An SU(N) antiferromagnet on a graph of eight sites and eleven bonds

Each site has one of N colours A, B, …, and Pᵢⱼ swaps two sites. Enclose the lowest eigenvalue E₀ of
  (a) H = 2P₁₂ + 4P₁₃ + 4P₂₃ + P₂₄ + P₂₅ + 4P₃₄ + 4P₃₆ + P₄₅ + 2P₄₆ + 2P₅₇ + 2P₅₈, with N = 3
  (b) H = 3P₁₂ + 2P₁₃ + 2P₂₃ + 2P₂₄ + 3P₂₅ + 2P₃₄ + 2P₃₆ + 3P₄₅ + 3P₄₆ + 2P₅₇ + 2P₅₈, with N = 3
  (c) H = 3P₁₂ + 3P₁₃ + 3P₂₃ + 4P₂₄ + 3P₂₅ + 3P₃₄ + 3P₃₆ + 3P₄₅ + 3P₄₆ + P₅₇ + P₅₈, with N = 3

Bounds are rounded outwards (lower ones down, upper ones up). Percentages come from the rounded numbers as printed.

(a) Each swap is ±1, so E₀ ≥ −27. A group of sites is classified by Young diagrams of at most N rows, written by their row lengths. The sum of the swaps of a new site with the group equals the content of the new box, its column minus its row (Jucys and Murphy). Too few colours forbid the lowest contents. The swaps of two new sites with a group add up to their two contents minus their own swap, which must be 1 if their boxes share a row and −1 if they share a column. Split H into the left sides of
  (1/2)(P₁₂ + P₁₃ + P₂₄ + P₃₄) ≥ −1: adding 1 and 4 to {2, 3} gives at least 1 − 2 − 1 from (1, 1), −1 + 0 − 1 from (2)
  (1/2)(P₂₃ + P₂₄ + P₃₆ + P₄₆) ≥ −1: adding 2 and 6 to {3, 4} gives at least 1 − 2 − 1 from (1, 1), −1 + 0 − 1 from (2)
  (7/2)(P₁₃ + P₂₃ + P₃₄ + P₃₆) ≥ −7: site 3's box has content at least 1 − N = −2
  P₂₅ + P₅₇ + P₅₈ ≥ −2: site 5's box has content at least −2
  P₄₅ + P₅₇ + P₅₈ ≥ −2: site 5's box has content at least −2
  (3/2)P₁₂ + (3/2)P₄₆ ≥ −3
The shared terms add up: 3/2 + 1/2 = 2 for P₁₂, P₄₆; 1/2 + 7/2 = 4 for P₁₃, P₃₄, P₂₃, P₃₆; 1/2 + 1/2 = 1 for P₂₄; 1 + 1 = 2 for P₅₇, P₅₈. So E₀ ≥ −16.

For an upper bound, take the antisymmetric states of colours AB on sites 1 and 2; ABC on sites 3, 4 and 6; ABC on sites 5, 7 and 8. A swap is −1 within a group, and between groups its mean is the chance that the two colours agree. So ⟨H⟩ = 2·(−1) + 4·(1/3) + 4·(1/3) + 1/3 + 1/3 + 4·(−1) + 4·(−1) + 1/3 + 2·(−1) + 2·(−1) + 2·(−1) = −37/3 ≤ −12.3333.

Hence −16 ≤ E₀ ≤ −12.3333, a gap of 17% of the trial energy's depth below the spectrum's mean (at 9). Numerically (uncertified) E₀ ≈ −15.1184, so the upper bound has 76% of the slack.

(b) Each swap is ±1, so E₀ ≥ −26. Split H into the left sides of
  (2/3)(P₁₂ + P₁₃ + P₂₄ + P₃₄) ≥ −4/3: adding 1 and 4 to {2, 3} gives at least 1 − 2 − 1 from (1, 1), −1 + 0 − 1 from (2)
  (2/3)(P₂₃ + P₂₄ + P₃₆ + P₄₆) ≥ −4/3: adding 2 and 6 to {3, 4} gives at least 1 − 2 − 1 from (1, 1), −1 + 0 − 1 from (2)
  P₁₂ + P₂₃ + P₂₅ ≥ −2: site 2's box has content at least −2
  (1/3)(P₁₃ + P₂₃ + P₃₆) ≥ −2/3: site 3's box has content at least −2
  P₁₃ + P₃₄ + P₃₆ ≥ −2: site 3's box has content at least −2
  (2/3)(P₂₄ + P₄₅ + P₄₆) ≥ −4/3: site 4's box has content at least −2
  (1/3)(P₃₄ + P₄₅ + P₄₆) ≥ −2/3: site 4's box has content at least −2
  2(P₂₅ + P₄₅ + P₅₇ + P₅₈) ≥ −4: site 5's box has content at least −2
  (4/3)P₁₂ + (4/3)P₄₆ ≥ −8/3
Here 4/3 + 2/3 + 1 = 3 for P₁₂; 4/3 + 2/3 + 2/3 + 1/3 = 3 for P₄₆; 2/3 + 1/3 + 1 = 2 for P₁₃, P₃₆; 2/3 + 2/3 + 2/3 = 2 for P₂₄; 2/3 + 1 + 1/3 = 2 for P₃₄, P₂₃; 1 + 2 = 3 for P₂₅; 2/3 + 1/3 + 2 = 3 for P₄₅. So E₀ ≥ −16.

For an upper bound, take the antisymmetric states of colours BC on sites 1 and 2; ABC on sites 3, 4 and 6; ABC on sites 5, 7 and 8. So ⟨H⟩ = 3·(−1) + 2·(1/3) + 2·(1/3) + 2·(1/3) + 3·(1/3) + 2·(−1) + 2·(−1) + 3·(1/3) + 3·(−1) + 2·(−1) + 2·(−1) = −10.

Hence −16 ≤ E₀ ≤ −10, a gap of 32% of the trial energy's depth below the spectrum's mean (at 26/3). Numerically E₀ ≈ −13.1662, so the upper bound has 53% of the slack.

(c) Each swap is ±1, so E₀ ≥ −30. Split H into the left sides of
  P₁₂ + P₁₃ + P₂₄ + P₃₄ ≥ −2: adding 1 and 4 to {2, 3} gives at least 1 − 2 − 1 from (1, 1), −1 + 0 − 1 from (2)
  P₂₃ + P₂₄ + P₃₆ + P₄₆ ≥ −2: adding 2 and 6 to {3, 4} gives at least 1 − 2 − 1 from (1, 1), −1 + 0 − 1 from (2)
  2(P₁₂ + P₂₃ + P₂₅) ≥ −4: site 2's box has content at least −2
  2(P₁₃ + P₃₄ + P₃₆) ≥ −4: site 3's box has content at least −2
  2(P₂₄ + P₄₅ + P₄₆) ≥ −4: site 4's box has content at least −2
  P₂₅ + P₄₅ + P₅₇ + P₅₈ ≥ −2: site 5's box has content at least −2
Here 1 + 2 = 3 for P₁₂, P₁₃, P₃₄, P₂₃, P₃₆, P₄₆; 1 + 1 + 2 = 4 for P₂₄; 2 + 1 = 3 for P₂₅, P₄₅. So E₀ ≥ −18.

For an upper bound, take the antisymmetric states of colours ABC on sites 1, 3 and 6; ABC on sites 2, 4 and 5; C on site 7; A on site 8. So ⟨H⟩ = 3·(1/3) + 3·(−1) + 3·(1/3) + 4·(−1) + 3·(−1) + 3·(1/3) + 3·(−1) + 3·(−1) + 3·(1/3) + 1/3 + 1/3 = −34/3 ≤ −11.3333.

Hence −18 ≤ E₀ ≤ −11.3333, a gap of 31% of the trial energy's depth below the spectrum's mean (at 10). Numerically E₀ ≈ −14.9750, so the upper bound has 55% of the slack.